Consistent marginals for the spin-½ Heisenberg tetramerized chain

Each cell n ∈ ℤ has spins aₙ, bₙ, cₙ and dₙ of length ½ (ħ = 1), and

H = Σₙ [aₙ·bₙ + bₙ·cₙ + cₙ·dₙ + 0.5 dₙ·aₙ₊₁].

Bound the ground-state energy per cell, e, by requiring a cluster's density matrix to look translation invariant.

Gaps and percentages come from the printed, rounded numbers.

On the consecutive sites a₁, b₁, c₁, d₁, a₂, b₂, c₂, d₂ (written a₁…d₂), sharing each term equally among its copies gives

K = (1/2) (a₁·b₁ + a₂·b₂ + b₁·c₁ + b₂·c₂ + c₁·d₁ + c₂·d₂ + d₁·a₂),

whose translates add up to H. The lowest sectors of K begin at −1.6875 for total spin 0 (14 multiplets), −1.491 for 1 (28) and −0.916 for 2 (20). So e ≥ −1.6875 (bounds are verified and rounded outwards). Averaged over translations, the true state has the same reduced density matrix (marginal) on a₁…d₁ and a₂…d₂, and minimizing ⟨K⟩ under that condition raises the bound to −1.6604. To see what matters, each row below requires one more operator to have the same mean on all its copies in the cluster. Each was picked for its gain and simplicity, from up to 13 tried at that step.

operator | copies' means in the previous optimal density matrix | e ≥ | part of the full gain so far
aₙ·bₙ | −0.661, −0.587 | −1.6815 | 22%
cₙ·dₙ | −0.58, −0.68 | −1.6604 | 100%

The multipliers of these conditions add terms that cancel between translates. Rounded, they give the certificate

K′ = 0.1 a₁·b₁ + 0.9 a₂·b₂ + 0.5 b₁·c₁ + 0.5 b₂·c₂ + 0.9 c₁·d₁ + 0.1 c₂·d₂ + 0.5 d₁·a₂.

The lowest sectors of K′ begin at −1.66081 for total spin 0, −1.604 for 1 and −1.451 for 2. So e ≥ −1.6609. The last row's −1.6604 uses the multipliers before rounding, in a separate certificate.

Matrix-product states of bond dimension χ give e ≤ −1.569 (χ = 2), −1.6475 (χ = 4) and −1.6483 (χ = 8 to 32). The best product state found has −0.8750, so the correlation energy is about 0.7733. The table's three lower bounds impose no condition, equal means for the terms of H, and equal marginals. The gap from the third to −1.6483 is given relative to the correlation energy.

best cluster tried of each length | states | no condition | terms of H | marginals | gap | time
a₁…a₂ | 32 | −1.692 | −1.692 | −1.692 | 5.7% | 0.05 s
d₁…a₃ | 64 | −1.678 | −1.678 | −1.678 | 3.8% | 0.03 s
a₁…c₂ | 128 | −1.713 | −1.6604 | −1.6604 | 1.6% | 0.06 s
a₁…d₂ | 256 | −1.6875 | −1.6604 | −1.6604 | 1.6% | 0.09 s
a₁…a₃ | 512 | −1.672 | −1.6523 | −1.6522 | 0.50% | 0.2 s
a₁…b₃ | 1024 | −1.686 | −1.6523 | −1.6518 | 0.45% | 0.4 s
a₁…c₃ | 2048 | −1.6873 | −1.6503 | −1.65011 | 0.23% | 0.7 s
a₁…d₃ | 4096 | −1.668 | −1.6503 | −1.65011 | 0.23% | 5 s

Hence −1.65011 ≤ e ≤ −1.6483. The lower bound comes from the marginals on a₁…d₃, by a separate certificate that is not printed. On a₁…d₃, operators outside H close 10% of the gap left at −1.6503.

uncertified mean | optimum on 8 spins | on 12 | trial state
aₙ·bₙ | −0.632 | −0.650 | −0.656
bₙ·cₙ | −0.297 | −0.273 | −0.266
cₙ·dₙ | −0.632 | −0.650 | −0.656
dₙ·aₙ₊₁ | −0.198 | −0.153 | −0.140

The optimum has entropy under 0.01 bits on a₁…d₂ but 0.54 on a₁…d₁, a drop that no translation-invariant state can have. On a₁…d₃ the drop is 0.44 bits.

With coefficient g on O = dₙ·aₙ₊₁, equal marginals within a₁…c₃ and freshly optimized trial states with χ ≤ 16 give:

g | e ≥ | e ≤ | product state | gap | ⟨O⟩ at the optimum | in the trial state
0.25 | −1.62364 | −1.62349 | −0.81250 | 0.018% | −0.064 | −0.062
0.5 | −1.65011 | −1.6483 | −0.8750 | 0.23% | −0.153 | −0.140
0.75 | −1.7039 | −1.6950 | −0.9375 | 1.2% | −0.286 | −0.239
1 | −1.796 | −1.772 | −1.000 | 3.1% | −0.449 | −0.413
1.5 | −2.0750 | −2.0687 | −1.1250 | 0.67% | −0.630 | −0.646